Moment bounds for ions of spin 1 and 3/2 joined by a ligand at 135°

The cluster has seven orbitals and nine electrons, with model parameters in eV:
- ion A: orbitals d₁ and d₂ at ε = 0; U = 3, J = 0.5
- ligand L: orbitals x and y at ε = −6; U = 4, J = 1.2
- ion B: orbitals d₁, d₂ and d₃ at ε = −2; U = 3, J = 0.5
Each atom has Σ εᵢnᵢ + U Σ nᵢ↑nᵢ↓, plus Kanamori's (U − 5J/2)nᵢnⱼ − 2J Sᵢ·Sⱼ + J(c†ᵢ↑c†ᵢ↓cⱼ↓cⱼ↑ + h.c.) for each pair of its orbitals. The hopping −t Σσ (c†ᵢσ cⱼσ + h.c.) has t = 1.39 for A(d₁)–L(x); t = −1.39 for B(d₁)–L(x); t = 0.57 for A(d₁)–L(y) and B(d₁)–L(y).

E(S) is this finite model's lowest energy with total spin S, measured from −12 eV, the rounded minimum without hopping. Do high-degree operators on single atoms or bilinears between atoms give the better lower bound?

Bounds are rounded outwards (lower ones down, upper ones up). Gaps and percentages come from the printed numbers, and those marked ≤ are rounded up.

Writing n(s) for n electrons with spin s, the interacting atoms have these lowest energies at and near their fillings:
- A: 1(1/2) at 0; 2(0) at 2.5; 2(1) at 1.5; 3(1/2) at 6.5
- L: 2(0) at −9.2; 2(1) at −11.6; 3(1/2) at −12; 4(0) at −12
- B: 2(0) at −1.5; 2(1) at −2.5; 3(1/2) at 0; 3(3/2) at −1.5; 4(0) at 4.5; 4(1) at 3.5

Without hopping, a lowest state has 2(1) on A, 4(0) on L and 3(3/2) on B, at 1.5 − 12 − 1.5. With it, numerical eigenvectors give E(1/2) ≤ −0.8858, E(3/2) ≤ −0.8585 and E(5/2) ≤ −0.8060. For certified lower bounds we minimize ⟨H⟩ over symmetric moments that make ⟨X†Y⟩ positive semidefinite for X and Y in one list for the whole cluster, in a state annihilated by Σnᵢ − 9, by the total Sᶻ − S and S⁺, and by operators that lead to an impossible sector. The list always has 1, c, c† and the bilinears within each atom.

One route adds the bilinears between atoms, which gives the D, Q and G conditions. The other makes each interacting atom's density matrix positive, and adds the spin-½ parts of its cubic operators c†cc and quintic ones c†c†ccc, with adjoints, in which just one orbital, a hopping one, appears an odd number of times. For example, with A's orbitals numbered in order, the commutator of c₁↑ with that atom's energy is 3n₁↓c₁↑ + 1.5n₂↑c₁↑ + 2n₂↓c₁↑ − 0.5S⁻₂c₁↓ + 0.5c†₁↓c₂↓c₂↑. Spin dressing adds Sᶻc↑ + S⁻c↓, with an ion's spin and another atom's hopping electron.

constraints | moments for each S | seconds | E(1/2) ≥ | E(3/2) ≥ | E(5/2) ≥ | gap/|E(1/2)|
atomic density matrices | 211, 211, 211 | 0.6 | −1.388 | −1.180 | −0.8071 | 57%
those + cubic | 451, 451, 451 | 2.4 | −0.9307 | −0.9052 | −0.8061 | 5.1%
those + cubic + quintic | 1335, 1335, 1335 | 27 | −0.9231 | −0.8977 | −0.8061 | 4.2%
DQG | 359, 359, 359 | 0.9 | −0.8941 | −0.8586 | −0.8061 | 0.94%
DQG + atomic density matrices | 409, 409, 409 | 1.8 | −0.8940 | −0.8586 | −0.8061 | 0.93%
both routes | 1453, 1453, 1453 | 40 | −0.8908 | −0.8586 | −0.8061 | 0.56%
both + spin dressing | 1807, 1807, 1807 | 106 | −0.8871 | −0.8586 | −0.8061 | 0.15%

For the doublet, which hopping takes down to −0.886 eV, the atomic route leaves 4.5 times the gap that DQG does. The trial states put the quartet 27.3 meV above the doublet, and the table proves at least 27.2 meV. These are some uncertified optimal moments for S = 1/2, each rounded on its own, where a hop is Σσ (c†c + h.c.).

mean of | first row | with cubic | DQG | last row | trial state, symmetrized
electrons in A(d₁) | 1.000 | 1.020 | 1.076 | 1.075 | 1.075
electrons in A(d₂) | 1.045 | 1.083 | 1.000 | 1.000 | 1.000
electrons in L(x) | 1.775 | 1.842 | 1.856 | 1.858 | 1.859
electrons in L(y) | 1.994 | 1.980 | 1.986 | 1.985 | 1.985
electrons in B(d₁) | 1.000 | 1.044 | 1.082 | 1.081 | 1.081
electrons in B(d₂) | 1.093 | 1.016 | 1.000 | 1.000 | 1.000
spin squared on A | 1.943 | 1.824 | 1.876 | 1.883 | 1.884
spin squared on B | 3.422 | 3.577 | 3.574 | 3.581 | 3.584
hop A(d₁)–L(x) | 0.894 | 0.615 | 0.579 | 0.568 | 0.566
hop A(d₁)–L(y) | 0.052 | 0.179 | 0.140 | 0.146 | 0.147
hop L(x)–B(d₁) | −0.894 | −0.599 | −0.575 | −0.565 | −0.563
hop L(y)–B(d₁) | 0.052 | 0.173 | 0.138 | 0.145 | 0.146
spin product of A and B | −2.224 | −2.272 | −2.301 | −2.310 | −2.312

Scaling every hopping changes the comparison as follows, leaving out S = 5/2 (within 1 meV throughout).

S | factor | E(S) ≤ | with cubic | gap | DQG | gap
1/2 | 0.25 | −0.056363 | −0.05660 | 0.42% | −0.056409 | 0.082%
1/2 | 0.5 | −0.22469 | −0.2283 | 1.6% | −0.22538 | 0.31%
1/2 | 2 | −3.3007 | −3.607 | 9.3% | −3.3418 | 1.2%
1/2 | 4 | −11.7988 | −11.927 | 1.1% | −11.8195 | 0.18%
3/2 | 0.25 | −0.056207 | −0.05650 | 0.52% | −0.056208 | ≤0.01%
3/2 | 0.5 | −0.22237 | −0.2265 | 1.9% | −0.22238 | ≤0.01%
3/2 | 2 | −3.20286 | −3.477 | 8.6% | −3.20298 | ≤0.01%
3/2 | 4 | −11.12186 | −11.2104 | 0.80% | −11.12267 | ≤0.01%